Young-diagram inequalities for an SU(3) strip with four sites, one pentagon and one pendant site per cell

For each n ∈ ℤ, the sites aₙ, bₙ, cₙ and dₙ have three states (colours), P swaps two sites, and

H = Σₙ [P(aₙ, bₙ) + 2 [P(aₙ, cₙ) + P(cₙ, bₙ₊₁) + P(bₙ, aₙ₊₁)] + P(cₙ, dₙ)].

Bound the ground-state energy per cell, e, in exact rationals.

Bounds and percentage ranges are rounded outwards (lower ends down, upper ends up), but values after ≈ are rounded to the nearest. The gap and percentages come from the printed bounds.

Averaged over n, let x = ⟨P(aₙ, bₙ)⟩, y = ⟨P(aₙ, cₙ) + P(cₙ, bₙ₊₁)⟩/2, z = ⟨P(bₙ, aₙ₊₁)⟩ and u = ⟨P(cₙ, dₙ)⟩, so that e = x + 4y + 2z + u. A block here is two groups of sites, with one coupling inside each and one between them. The sum P(A) of all swaps in a group equals Σ(column − row) over the boxes of its Young diagram, which has at most three rows and is written by row lengths. The swaps across are P(A; B) = P(A ∪ B) − P(A) − P(B), and α⊗β → γ gives the diagrams of A, B and A ∪ B. A block's lowest level, averaged over its images under the lattice's symmetries, is a linear inequality on the means, and a linear program combines these.

Single bonds give x ≥ −1, y ≥ −1, z ≥ −1 and u ≥ −1, so e ≥ −1 − 4 − 2 − 1 = −8. Such blocks of three gain nothing in x, y, z and u alone.

Blocks of four sites:
- P(b₁, b₂, c₂; a₂) is least for [21]⊗[1] → [211], at −2 − 0 = −2, so x + y + z ≥ −2 (the last optimum had −3).
- P(a₁, d₁, b₂; c₁) is least for [21]⊗[1] → [211], at −2 − 0 = −2, so 2y + u ≥ −2 (was −3).
Then e = (x + y + z) + y + (2y + u) + z ≥ −2 − 1 − 2 − 1 = −6. An optimal point is x = 0, y = −1, z = −1, u = 0. Such blocks of five or six gain nothing in x, y, z and u alone.

All two-group blocks of up to six among seven consecutive sites (ordered a₁, b₁, c₁, d₁, a₂, …), with 16 unknowns, stay at −6.

From above, take products of antisymmetrized blocks. A swap is −1 inside one, and between blocks its mean is the chance of equal colours. Periods of 1, 2 and 3 cells were searched.
- Single sites, repeated every cell: give colour 1 to a₁, d₁, colour 2 to b₁ and colour 3 to c₁. Then x = 0, y = 0, z = 0 and u = 0, so e ≤ 0.
- Pairs, repeated every cell: antisymmetrize a₁c₁ in colours {1, 2}; give colour 3 to b₁, d₁. Then x = 0, y = (−1 + 0)/2 = −1/2, z = 0 and u = 0, so e ≤ −2.
- Up to three sites, repeated every cell: antisymmetrize a₁c₁b₂ in a singlet; give colour 1 to d₁. Then x = 1/3, y = −1, z = 1/3 and u = 1/3, so e ≤ −8/3 ≈ −2.6667.

Numerically, weighted clusters of 9 sites certify e ≥ −4.906 (0.5 s for the best cluster tried), and a matrix-product state of bond dimension 32 certifies e ≤ −4.046 (3 s). The gap between the rational bounds −6 and −8/3 is 3.33, about 50% of the best upper bound's depth below the infinite-temperature energy of 8/3. By the numerical bounds, the rational lower bound's own error is 32 to 59% of that gap.

The matrix-product state has x = −0.033, y = −0.624, z = −0.601 and u = −0.316 (uncertified). Its excess over −6, which includes its own error, is the sum of each inequality's slack times its multiplier:

inequality | slack | multiplier | product
x + y + z ≥ −2 | 0.742 | 1 | 0.742
y ≥ −1 | 0.376 | 1 | 0.376
2y + u ≥ −2 | 0.436 | 1 | 0.436
z ≥ −1 | 0.399 | 1 | 0.399

These products, from the rounded means, add up to 1.953.

With coupling J on the x and u bonds, e = Jx + 4y + 2z + Ju. The inequalities above give:

J | optimal x, y, z, u | e ≥
0 to 4/3 | 0, −1, −1, 0 | −6
4/3 to 2 | −1/2, −1/2, −1, −1 | −4 − (3/2)J
2 to 8 | −1, −1/2, −1/2, −1 | −3 − 2J